Sums of squares for the gap of a 4-state chain with a matrix-product ground state

On an infinite chain with the states |0⟩, |1⟩, |2⟩, |3⟩, Ω has amplitudes ⋯A(s₁)A(s₂)⋯, where
A(0) = [[1,2], [−1,2]]
A(1) = [[1,1], [1,0]]
A(2) = [[0,1], [1,2]]
A(3) = [[2,0], [−1,−2]]
In H = Σhᵢ, each h projects 2 adjacent sites on the kernel of their density matrix in Ω. Bound the bulk gap Δ.

All bounds are rounded outwards (lower ones down, upper ones up). The percentage width comes from the printed bounds, as does the percentage after “at least”, which is rounded down.

The entries of A(s₁)A(s₂) give the 2-site states that occur in Ω:
(1,1): −|00⟩ + 3|01⟩ + 2|02⟩ + 2|11⟩ + |12⟩ + |13⟩ − |20⟩ + |21⟩ + |22⟩ − |23⟩ + 2|30⟩ + 2|31⟩ + 4|33⟩
(1,2): 6|00⟩ + |01⟩ + 5|02⟩ − 4|03⟩ + 4|10⟩ + |11⟩ + 3|12⟩ − 2|13⟩ + 2|20⟩ + 2|22⟩ − 2|23⟩ + 4|30⟩ + 2|31⟩ + 2|32⟩
(2,1): −3|00⟩ + |01⟩ + 2|02⟩ − 4|03⟩ + |10⟩ + |11⟩ + 2|13⟩ − |20⟩ + 3|21⟩ + 2|22⟩ + |30⟩ − 3|31⟩ − 2|32⟩
(2,2): 2|00⟩ − |01⟩ + 3|02⟩ − 4|03⟩ + 2|10⟩ + |11⟩ + |12⟩ + 6|20⟩ + |21⟩ + 5|22⟩ − 4|23⟩ − 6|30⟩ − |31⟩ − 5|32⟩ + 4|33⟩
They span 4 of 16 dimensions. Products of length 1 span all 2×2 matrices and 2 sites have exactly 4 zero-energy states. So on any longer stretch those differ only by their end indices, and Ω is the infinite chain's only one. The range of h is the orthogonal complement, spanned by these vectors:
|02⟩ − |10⟩ − |11⟩
|01⟩ − |10⟩ + |11⟩ + |20⟩ − |33⟩
|01⟩ − |11⟩ + |20⟩ + |21⟩ − |22⟩
|00⟩ − |10⟩ − |13⟩ − |20⟩ + |21⟩ − |32⟩
|01⟩ + |10⟩ − |12⟩ − |13⟩ − |22⟩ − |32⟩
|03⟩ − |13⟩ − |23⟩ + |30⟩ − |31⟩ − |32⟩
|01⟩ + |11⟩ − |13⟩ − |20⟩ − |23⟩ − |30⟩ − |33⟩
|03⟩ + |11⟩ + |12⟩ − |13⟩ + |22⟩ + |23⟩ − |31⟩
|03⟩ − |11⟩ − |12⟩ + |20⟩ + |21⟩ + |22⟩ + |30⟩
|00⟩ − |10⟩ + |11⟩ − |12⟩ + |13⟩ − |23⟩ − |31⟩ + |32⟩
|02⟩ + |03⟩ + |10⟩ − |12⟩ + |13⟩ + |31⟩ − |32⟩ − |33⟩
2|01⟩ − |02⟩ + |10⟩ − |11⟩ − |21⟩ − |23⟩ − |31⟩

The transfer map E(X) = ΣA(s)XA(s)ᵀ is [[6,3,3,6], [−2,−2,0,6], [−2,0,−2,6], [4,2,2,12]] on X₁₁,X₁₂,X₂₁,X₂₂. From (x + 2)x²(x − 16) = 0 its top eigenvalue is λ = 16, with left eigenvector L = [[2,1], [1,6]] and right R = [[3,1], [1,4]]. The next in modulus is −2, so the correlation length is 0.481.

One site has density matrix [[162,33,126,−83], [33,44,55,−22], [126,55,164,−133], [−83,−22,−133,142]]/512. A single mode Σₓe^(ikx)(Oₓ − ⟨O⟩)Ω is orthogonal to Ω, so Δ is at most its energy f/S, where f and S are the Fourier sums over all x of ⟨O₀†HOₓ⟩ and of the connected Cₓ = ⟨O₀†Oₓ⟩. Cₓ and S come from unrounded values. The 9 best distinct bounds from the |s⟩⟨t|, with k the best multiple of π/2 or π/3 for each O:
O | ⟨O⟩ | C₀, C₁, C₂ | f | k | S | Δ ≤
|0⟩⟨0| | 81/256 | 0.216, −0.0354, 0.0106 | 0.2588 − 0.02864 cos k | π | 0.3083 | 0.933
|0⟩⟨1| | 33/512 | 0.0818, 0.00122, −0.0116 | 0.0853 − 0.00562 cos k | π/2 | 0.105 | 0.813
|0⟩⟨2| | 63/256 | 0.260, 0.0195, −0.00533 | 0.2386 + 0.04754 cos k | 2π/3 | 0.2463 | 0.873
|0⟩⟨3| | −83/512 | 0.251, 0.0299, −0.00216 | 0.2339 + 0.05728 cos k | π/2 | 0.2553 | 0.917
|1⟩⟨3| | −11/256 | 0.275, −0.0170, 0.00465 | 0.441 − 0.00625 cos k | π | 0.320 | 1.40
|3⟩⟨0| | −83/512 | 0.290, 0.0299, −0.00216 | 0.3314 + 0.01443 cos k | 0 | 0.3460 | 1.000
|3⟩⟨1| | −11/256 | 0.0841, −0.0170, 0.00465 | 0.0803 − 0.0117 cos k | π | 0.128 | 0.719
|3⟩⟨2| | −133/512 | 0.253, −0.00461, 0.00860 | 393/1280 − 0.00501 cos k | π | 0.280 | 1.12
|3⟩⟨3| | 71/256 | 0.200, −0.0144, 0.00288 | 0.267 − 0.00238 cos k | π | 0.235 | 1.15
Optimizing a plane wave of one tensor B that replaces the A's on 1, 2, 3, 4 sites (12, 48, 192, 768 parameters, 3 s) gives Δ ≤ 0.395, 0.3829, 0.3826, 0.3826 at k = 0, 3π/16, 11π/48, 11π/48.

Lower bounds. Let εₘ be the least nonzero level of m consecutive terms with open ends. Terms more than 1 apart commute, so their products are ≥ 0, and ‖h‖ ≤ 1. Squaring the block and adding its translates, as Knabe did, then gives Δ ≥ (mεₘ − 1)/(m − 1), which no length below makes positive. More flexibly, a semidefinite program makes Σᵢⱼhᵢhⱼ/(m − |i − j|) − γΣhᵢ/m + Y⊗1 − 1⊗Y ≥ 0 on the block, where Y acts on the excited states of m − 1 terms, within each class of strings that they connect. Over all translates Y cancels and only distant products are missing, so H² ≥ γH and Δ ≥ γ.
m | largest matrix | εₘ ≥ | unknowns in Y | γ | seconds
2 | 64 | 0.2260 | 78 | 0.241 | 0.05
3 | 256 | 0.2509 | 1830 | 0.3798 | 4

What mattered at m = 3. Each version of that inequality is limited by a worst block state (uncertified), whose products at distance 0, 1, … add up to about the best γ, in units of its energy. With Y = 0 it has 47, 51, 2% of its energy on successive terms, whereas Y forces equal shares.
version | products by distance | γ
Y = 0 | 1.000, −1.127, 0.011 | none
no products beyond distance 1 | 1.000, −0.748 | 0.251
full | 1.000, −0.656, 0.036 | 0.3798

So 0.3798 ≤ Δ ≤ 0.3826, a width of 0.73% of the upper bound. The level ε₃ ≤ 0.2510, with 46, 51, 3% of its energy on successive terms, lies at least 33% below Δ: the ends put it inside the bulk gap. A ring of 7 sites has gap 0.3825 (uncertified).